Squares of spin sums for a Heisenberg magnet on a wheel with five spokes

Site i has spin sᵢ and spin vector Sᵢ (ħ = 1). Enclose the lowest eigenvalue E₀ of
  (a) H = S₁·S₂ + S₁·S₅ + S₁·S₆ + S₂·S₃ + S₂·S₆ + S₃·S₄ + S₃·S₆ + S₄·S₅ + S₄·S₆ + S₅·S₆, with spin 2 on sites 1, 2, 3, 4 and 5; 5/2 on site 6
  (b) H = S₁·S₂ + S₁·S₅ + S₁·S₆ + S₂·S₃ + S₂·S₆ + S₃·S₄ + S₃·S₆ + S₄·S₅ + S₄·S₆ + S₅·S₆, with all spins 1
  (c) H = 2S₁·S₂ + 2S₁·S₅ + 3S₁·S₆ + 3S₂·S₃ + 2S₂·S₆ + 2S₃·S₄ + 2S₃·S₆ + 2S₄·S₅ + 3S₄·S₆ + 2S₅·S₆, with all spins 1

Bounds are rounded outwards (lower ones down, upper ones up). Percentages come from the rounded numbers as printed, and those for product states are rounded up.

(a) Each Sᵢ² is a number, so any diagonal may be added to the matrix of couplings. The diagonal (3/2, 3/2, 2, 3/2, 2, 3/2) makes it positive semidefinite:
  2H + (3/2)S₁² + (3/2)S₂² + 2S₃² + (3/2)S₄² + 2S₅² + (3/2)S₆² = (1/2)(S₂ + 2S₃ + S₄ + S₆)² + (1/4)(2S₁ + 2S₂ − S₄ + S₆)² + (1/2)(S₁ + S₄ + 2S₅ + S₆)² + (1/4)(S₄ + S₆)².
So E₀ ≥ −[(3/2)·6 + (3/2)·6 + 2·6 + (3/2)·6 + 2·6 + (3/2)·(35/4)]/2 = −513/16 = −32.0625. Not every square can vanish:
  (S₂ + 2S₃ + S₄ + S₆)² ≥ 15/4. With A = S₂ + S₄ + S₆ and B = S₃ it equals 2(A + B)² − A² + 2B², which is least when A + B, A and B have the spins 3/2, 7/2 and 2.
  (S₁ + S₄ + 2S₅ + S₆)² ≥ 15/4. With A = S₁ + S₄ + S₆ and B = S₅ it equals 2(A + B)² − A² + 2B², which is least when the spins are 3/2, 7/2 and 2.
  (S₄ + S₆)² ≥ 3/4, as its spin is at least 1/2.
This adds [(1/2)·(15/4) + (1/2)·(15/4) + (1/4)·(3/4)]/2, and E₀ ≥ −963/32 ≥ −30.0938.

For an upper bound, take coherent spins in a plane, with sites 1 to 6 at 0°, 120°, 300°, 60°, 180°, 240°. Each bond gives its coupling times sᵢsⱼ times a cosine. Leaving out any zeros, ⟨H⟩ = 4·(−1/2) + 4·(−1) + 5·(−1/2) + 4·(−1) + 5·(−1/2) + 4·(−1/2) + 5·(1/2) + 4·(−1/2) + 5·(−1) + 5·(1/2) = −19. For classical vectors of lengths sᵢ the same identity gives H ≥ −347/16, so no product state is more than 14.2% deeper.

To do better, take the state with
  S₁ + S₃ (spin 4) and S₂ + S₆ (spin 9/2) coupled to spin 1/2 up, with scalar product −22 and ⟨S₁ᶻ⟩ = ⟨S₃ᶻ⟩ = −2/3, ⟨S₂ᶻ⟩ = 22/27, ⟨S₆ᶻ⟩ = 55/54
  the singlet S₄·S₅ = −6
In a group of sites at its largest spin p, Sᵢ acts as sᵢ/p times the group's spin, and an inner bond gives sᵢsⱼ. The moments follow from a rule: if spins p and q are coupled to total spin S with Sᶻ = S, the first has the mean z component [S(S+1) + p(p+1) − q(q+1)]/(2S + 2). A bond between separate factors of the state gives ⟨Sᵢᶻ⟩⟨Sⱼᶻ⟩. This gives ⟨H⟩ = −44/9 − 55/9 − 44/9 + 5 − 55/9 − 6 = −23.

Hence −30.0938 ≤ E₀ ≤ −23, a gap of 31% of the trial energy's depth below the spectrum's mean (at 0). Numerically (uncertified) E₀ ≈ −26.1495, so the lower bound has 56% of the slack.

(b) The diagonal (3/2, 3/2, 2, 3/2, 2, 3/2) makes the couplings positive semidefinite:
  2H + (3/2)S₁² + (3/2)S₂² + 2S₃² + (3/2)S₄² + 2S₅² + (3/2)S₆² = (1/2)(S₂ + 2S₃ + S₄ + S₆)² + (1/4)(2S₁ + 2S₂ − S₄ + S₆)² + (1/2)(S₁ + S₄ + 2S₅ + S₆)² + (1/4)(S₄ + S₆)².
So E₀ ≥ −[(3/2)·2 + (3/2)·2 + 2·2 + (3/2)·2 + 2·2 + (3/2)·2]/2 = −10. Also
  (S₂ + 2S₃ + S₄ + S₆)² ≥ 2. With A = S₂ + S₄ + S₆ and B = S₃ it equals 2(A + B)² − A² + 2B², which is least when the spins are 0, 1 and 1.
  (S₁ + S₄ + 2S₅ + S₆)² ≥ 2. With A = S₁ + S₄ + S₆ and B = S₅ it equals 2(A + B)² − A² + 2B², which is least when the spins are 0, 1 and 1.
This adds [(1/2)·2 + (1/2)·2]/2, and E₀ ≥ −9.

For an upper bound, take coherent spins in a plane, with sites 1 to 6 at 0°, 240°, 60°, 300°, 180°, 120°. Then ⟨H⟩ = −1/2 − 1 − 1/2 − 1 − 1/2 − 1/2 + 1/2 − 1/2 − 1 + 1/2 = −9/2 = −4.5. For classical vectors the same identity gives H ≥ −5, so no product state is more than 11.2% deeper.

To do better, take the state with
  S₁ + S₄ (spin 2) and S₅ + S₆ (spin 2) coupled to spin 0, with scalar product −6
  the singlet S₂·S₃ = −2
This gives ⟨H⟩ = −3/2 − 3/2 − 2 − 3/2 − 3/2 + 1 = −7.

Hence −9 ≤ E₀ ≤ −7, a gap of 29% of the trial energy's depth below the spectrum's mean (at 0). Numerically E₀ ≈ −7.5667, so the lower bound has 72% of the slack.

(c) The diagonal (5, 4, 4, 5, 2, 4) makes the couplings positive semidefinite:
  2H + 5S₁² + 4S₂² + 4S₃² + 5S₄² + 2S₅² + 4S₆² = 2(S₁ + S₄ + S₅ + S₆)² + (1/3)(3S₁ + 2S₂ − 2S₄ + S₆)² + (1/4)(3S₂ + 4S₃ + 2S₄ + 2S₆)² + (1/24)(−S₂ + 4S₄ + 4S₆)² + (3/8)S₂².
So E₀ ≥ −[5·2 + 4·2 + 4·2 + 5·2 + 2·2 + 4·2]/2 = −24. Also
  (−S₂ + 4S₄ + 4S₆)² ≥ 2. With A = S₂ and B = S₄ + S₆ it equals −4(A + B)² + 5A² + 20B², which is least when the spins are 1, 1 and 0.
  S₂² ≥ 2, as its spin is at least 1.
This adds [(1/24)·2 + (3/8)·2]/2, and E₀ ≥ −283/12 ≥ −23.5834.

For an upper bound, take coherent spins in a plane, with sites 1 to 6 at 0°, 120°, 300°, 60°, 210°, 210°. Then ⟨H⟩ = 2·(−1/2) + 2·(−√3/2) + 3·(−√3/2) + 3·(−1) + 2·(−1/2) + 2·(−√3/2) + 3·(−√3/2) + 2 = −3 − 5√3 ≤ −11.6602. For classical vectors the same identity gives H ≥ −12, so no product state is more than 3.0% deeper.

To do better, take the state with
  S₅ + S₆ (spin 2) and S₁ + S₄ (spin 2) coupled to spin 0, with scalar product −6
  the singlet S₂·S₃ = −2
This gives ⟨H⟩ = 2·(−3/2) + 3·(−3/2) + 3·(−2) + 2·(−3/2) + 3·(−3/2) + 2 = −19.

Hence −23.5834 ≤ E₀ ≤ −19, a gap of 24% of the trial energy's depth below the spectrum's mean (at 0). Numerically E₀ ≈ −19.6220, so the lower bound has 86% of the slack.